Weighted Anderson clusters for the spin-½ Heisenberg meta-phenylene chain

Each cell n ∈ ℤ has spins aₙ, bₙ, cₙ, dₙ, fₙ and gₙ of length ½ (ħ = 1), and

H = Σₙ [aₙ·bₙ + bₙ·cₙ + cₙ·fₙ + fₙ·gₙ + aₙ·dₙ + dₙ·gₙ + 2 gₙ·aₙ₊₁].

Bound the ground-state energy per cell, e, by sharing each coupling among its copies in a finite cluster, equally and then optimally.

Gaps and percentage ranges come from the printed, rounded bounds, and the ranges are rounded outwards (lower ends down, upper ends up).

If the translates of K add up to H, then e is at least K's lowest level. All bounds are verified and rounded outwards. On the consecutive sites a₁, b₁, c₁, d₁, f₁, g₁, a₂ (written a₁…a₂), equal shares give

K = a₁·b₁ + b₁·c₁ + c₁·f₁ + f₁·g₁ + a₁·d₁ + d₁·g₁ + 2 g₁·a₂.

The sectors of K begin at −3.633 for total spin ½ (14 multiplets), −2.622 for 3/2 (14), −0.841 for 5/2 (6) and 2 for 7/2 (1). So e ≥ −3.633.

On g₁…c₃, equal shares give

K = (1/2) (a₂·b₂ + a₃·b₃ + b₂·c₂ + b₃·c₃) + c₂·f₂ + f₂·g₂ + a₂·d₂ + d₂·g₂ + g₁·a₂ + g₂·a₃.

The lowest sectors of K begin at −3.191 for total spin 0 (42 multiplets), −3.4074 for 1 (90), −2.798 for 2 (75) and −1.819 for 3 (35). So e ≥ −3.408.

The lowest multiplet has ⟨a₂·b₂⟩ = −0.252 and ⟨a₃·b₃⟩ = −0.298; ⟨b₂·c₂⟩ = −0.34 and ⟨b₃·c₃⟩ = −0.63; ⟨g₁·a₂⟩ = −0.54 and ⟨g₂·a₃⟩ = −0.45. To first order, moving part of a positive coupling to a copy with a higher mean raises the level. Optimizing and rounding gives

K = 0.9 a₂·b₂ + 0.1 a₃·b₃ + 0.95 b₂·c₂ + 0.05 b₃·c₃ + c₂·f₂ + f₂·g₂ + a₂·d₂ + d₂·g₂ + 0.95 g₁·a₂ + 1.05 g₂·a₃.

The lowest sectors of K begin at −3.292 for total spin 0, −3.3191 for 1, −3.236 for 2 and −2.137 for 3. So e ≥ −3.320.

Matrix-product states of bond dimension χ give e ≤ −2.931 (χ = 2), −3.200 (χ = 4), −3.241 (χ = 8) and −3.248 (χ = 16 to 48). For 13 of the 35 clusters tried, picked by their results, the table has the lower bound with equal shares, that level's total spin, and the bound with optimized shares. A gap is the distance to −3.248 as a fraction of |e| ≈ 3.248.

cluster | spins | states | equal shares | total spin | gap | optimized | gap | time
a₁…a₂ | 7 | 128 | −3.633 | ½ | 12% | −3.633 | 12% | 0.01 s
g₁…a₃ | 8 | 256 | −3.322 | 1 | 2.3% | −3.322 | 2.3% | 0.01 s
a₁…c₂ | 9 | 512 | −3.683 | ½ | 13% | −3.582 | 10% | 0.04 s
b₁…d₂ | 9 | 512 | −3.411 | ½ | 5.0% | −3.364 | 3.6% | 0.03 s
c₁…f₂ | 9 | 512 | −3.411 | ½ | 5.0% | −3.364 | 3.6% | 0.03 s
d₁…g₂ | 9 | 512 | −3.413 | ½ | 5.1% | −3.365 | 3.6% | 0.04 s
f₁…a₃ | 9 | 512 | −3.443 | ½ | 6.0% | −3.322 | 2.3% | 0.04 s
g₁…b₃ | 9 | 512 | −3.443 | ½ | 6.0% | −3.322 | 2.3% | 0.04 s
g₁…c₃ | 10 | 1024 | −3.408 | 1 | 4.9% | −3.320 | 2.2% | 0.09 s
c₁…a₃ | 11 | 2048 | −3.499 | ½ | 7.7% | −3.309 | 1.9% | 0.1 s
b₁…a₃ | 12 | 4096 | −3.449 | 0 | 6.2% | −3.307 | 1.8% | 0.2 s
a₁…a₃ | 13 | 8192 | −3.442 | ½ | 6.0% | −3.289 | 1.3% | 0.4 s
d₁…f₃ | 14 | 16384 | −3.307 | 1 | 1.8% | −3.280 | 0.99% | 8 s

So −3.280 ≤ e ≤ −3.248. The lower bound comes from the row d₁…f₃, whose shares are listed below. The cluster a₁…c₂, which cuts g₀·a₁ on the left and c₂·f₂, a₂·d₂ on the right, leaves an optimized gap of 0.334, which is 4.5 times the 0.074 of f₁…a₃, which cuts c₁·f₁, d₁·g₁ on the left and a₃·b₃, a₃·d₃ on the right. On c₁…a₃ optimizing gains 0.190. With the rest kept equal, reweighting cₙ·fₙ, fₙ·gₙ and dₙ·gₙ alone recovers 95% of the unrounded gain; gₙ·aₙ₊₁ alone, 48% (separate gains need not add up).

On d₁…f₃, the rounded shares below, listed from left to right, prove e ≥ −3.280. At the optimum, some state of the lowest level gives all copies of a term one mean. The means are uncertified.

term | copies' means at equal shares | new shares | common mean at the optimum | trial state
aₙ·bₙ | −0.34, −0.30 | 0.48, 0.52 | −0.320 | −0.333
bₙ·cₙ | −0.47, −0.40 | 0.65, 0.35 | −0.471 | −0.476
cₙ·fₙ | −0.48, −0.57 | 0.77, 0.23 | −0.485 | −0.476
fₙ·gₙ | −0.39, −0.34 | 0.16, 0.84 | −0.332 | −0.333
aₙ·dₙ | −0.38, −0.43 | 0.6, 0.4 | −0.384 | −0.364
dₙ·gₙ | −0.39, −0.37 | 0.18, 0.82 | −0.375 | −0.364
gₙ·aₙ₊₁ | −0.43, −0.45 | 0.71, 1.29 | −0.456 | −0.451

The classical energy is −2, so fluctuations deepen it by 62.4 to 64.0%. Linear spin-wave theory gives −3.1316, above [−3.280, −3.248].

With coupling J on gₙ·aₙ₊₁, the cluster g₁…c₃ has these rounded best shares. The upper bounds use χ ≤ 16.

J | equal-share bound | shares of aₙ·bₙ | bₙ·cₙ | gₙ·aₙ₊₁ | e ≥ | e ≤
0.5 | −2.882 | 1, 0 | 1, 0 | 0.25, 0.25 | −2.8344 | −2.8264
1 | −2.997 | 1, 0 | 1, 0 | 0.5, 0.5 | −2.937 | −2.905
3 | −3.960 | 1, 0 | 1, 0 | 1.5, 1.5 | −3.857 | −3.773
4 | −4.587 | 0.9, 0.1 | 1, 0 | 1.9, 2.1 | −4.475 | −4.393